Electron capture from He⁺ (n = 3) into Na¹⁰⁺ (n = 12)

An electron in ℝ³ has H = −½Δ − 11/r_A − 2/r_B in atomic units, with A and B fixed R apart. In ξ = (r_A+r_B)/R and η = (r_B−r_A)/R, the level 12oδ of NaHe¹²⁺ has axial angular momentum m = 2, no node in ξ and 9 nodes in η, and 13qδ has one more in η (the names are those of the united atom). How close do their energies E come for 30 ≤ R ≤ 50?

Bounds are rounded outwards (lower ones down, upper ones up). Percentages and the tables' bounds on the gap come from the printed numbers.

A's n = 12 parabolic state with n₁ = 0, n₂ = 9 has E ≈ −0.4201 − 2/R − 324/(11R²) − 408.2/R³, and B's n = 3 state with n₂ = 0 has E ≈ −2/9 − 11/R + 99/R³. To order 1/R these uncertified curves meet at 9/(19/96) = 45.5, and with all their terms at 40.2. Their combinations have 9 + 0 = 9 or 10 nodes in η.

With E = −2p²/R², 2r_Ar_B(H−E) is the sum of X = −∂(ξ²−1)∂ + 4/(ξ²−1) + p²(ξ²−1) − 13Rξ on ξ > 1 and Y = −∂(1−η²)∂ + 4/(1−η²) + p²(1−η²) − 9Rη on |η| < 1. Both levels use X's lowest eigenvalue α, with Y's tenth or eleventh β. Those never coincide, so 12oδ and 13qδ can't cross. As α + β grows with p and vanishes at a level, the level is above a trial energy exactly when α + β > 0 there. On Laguerre and Legendre series, X and Y are diagonal plus a sum of squares. Dropping the squares beyond a cut gives exact floors under α and β, and zeroing the coefficients beyond it gives ceilings.
At R = 39.7 and p = 19.85, 12oδ has α ≤ −438.89 and β ≤ 438.77, so α + β ≤ −0.12, and 13qδ has α ≥ −438.9 and β ≥ 439.0, so α + β ≥ 0.1. In Y, 394.0(1−η²) − 357.3η crests at η = −0.45 with the value 475.0, 36.2 above 12oδ's β ≈ 438.8, so the electron has to tunnel from B to A.

At 39.7, cuts at N Laguerre and L Legendre terms give:
N | L | 12oδ | 13qδ | apart by at least | time
2 | 20 | [−1.26, −0.49] | [−0.96, −0.44] | overlap | 20 ms
3 | 23 | [−0.775, −0.499] | [−0.677, −0.472] | overlap | 20 ms
3 | 26 | [−0.517, −0.499] | [−0.503, −0.492] | overlap | 30 ms
3 | 29 | [−0.5037, −0.5000] | [−0.5023, −0.4992] | overlap | 40 ms
4 | 32 | [−0.500293, −0.500238] | [−0.499673, −0.499620] | 0.000565 | 40 ms
5 | 35 | [−0.500246, −0.500245] | [−0.499627, −0.499626] | 0.000618 | 40 ms

From 30 to 50 the two trade places. The last column has each one's probability (uncertified) of being on B's side of the crest in Y's potential.
R | 12oδ | 13qδ | gap ≤ | on B
30 | [−0.592, −0.591] | [−0.551, −0.550] | 0.042 | 0.92, 0.17
39.4 | [−0.5022, −0.5021] | [−0.5009, −0.5008] | 0.0014 | 0.92, 0.08
39.6 | [−0.50083, −0.50082] | [−0.50010, −0.50009] | 0.00074 | 0.73, 0.27
39.7 | [−0.5002453, −0.5002452] | [−0.4996264, −0.4996263] | 0.000619 | 0.47, 0.53
39.8 | [−0.49979, −0.49978] | [−0.49906, −0.49905] | 0.00074 | 0.21, 0.79
40 | [−0.4991, −0.4990] | [−0.4978, −0.4977] | 0.0014 | 0.05, 0.95
50 | [−0.477, −0.476] | [−0.443, −0.442] | 0.035 | <0.01, >0.99

A table says nothing between its rows, but the product RE falls as R grows, by the virial theorem. So on a stretch [x, y] the gap is at least (y × 13qδ's floor at y − x × 12oδ's ceiling at x)/y. For instance,
on [46.6, 50], (46.6×0.482 − 50×0.443)/50 ≥ 0.00622;
on [44.4, 46.6], (44.4×0.487 − 46.6×0.459)/46.6 ≥ 0.00500;
on [42.9, 44.4], (42.9×0.49 − 44.4×0.471)/44.4 ≥ 0.00244;
on [39.707, 39.73], (39.707×0.5002 − 39.73×0.49947)/39.73 ≥ 0.000440;
on [39.684, 39.707], (39.684×0.50032 − 39.707×0.49959)/39.707 ≥ 0.000440;
on [39.66, 39.684], (39.66×0.50046 − 39.684×0.49971)/39.684 ≥ 0.000447;
on [30.7, 33.7], (30.7×0.583 − 33.7×0.527)/33.7 ≥ 0.00410;
on [30, 30.7], (30×0.591 − 30.7×0.546)/30.7 ≥ 0.0315.
34 stretches prove a gap of at least 0.000400, 56 stretches (2.8 s) prove 0.000570, and 110 stretches (5.5 s) prove 0.000610. So the least gap is in [0.000610, 0.000619], which fixes it to 1.5%; its top end is 0.28% of He⁺'s n = 3 binding energy.

The slopes of the two series differ by 9/R² − 58.9/R³ − 1522/R⁴ = 0.00416 at R = 39.7. With that, Landau–Zener theory (no bound) gives even odds of capture in one passage at the radial speed π(0.000619)²/(2 ln 2 × 0.00416) = 0.00021.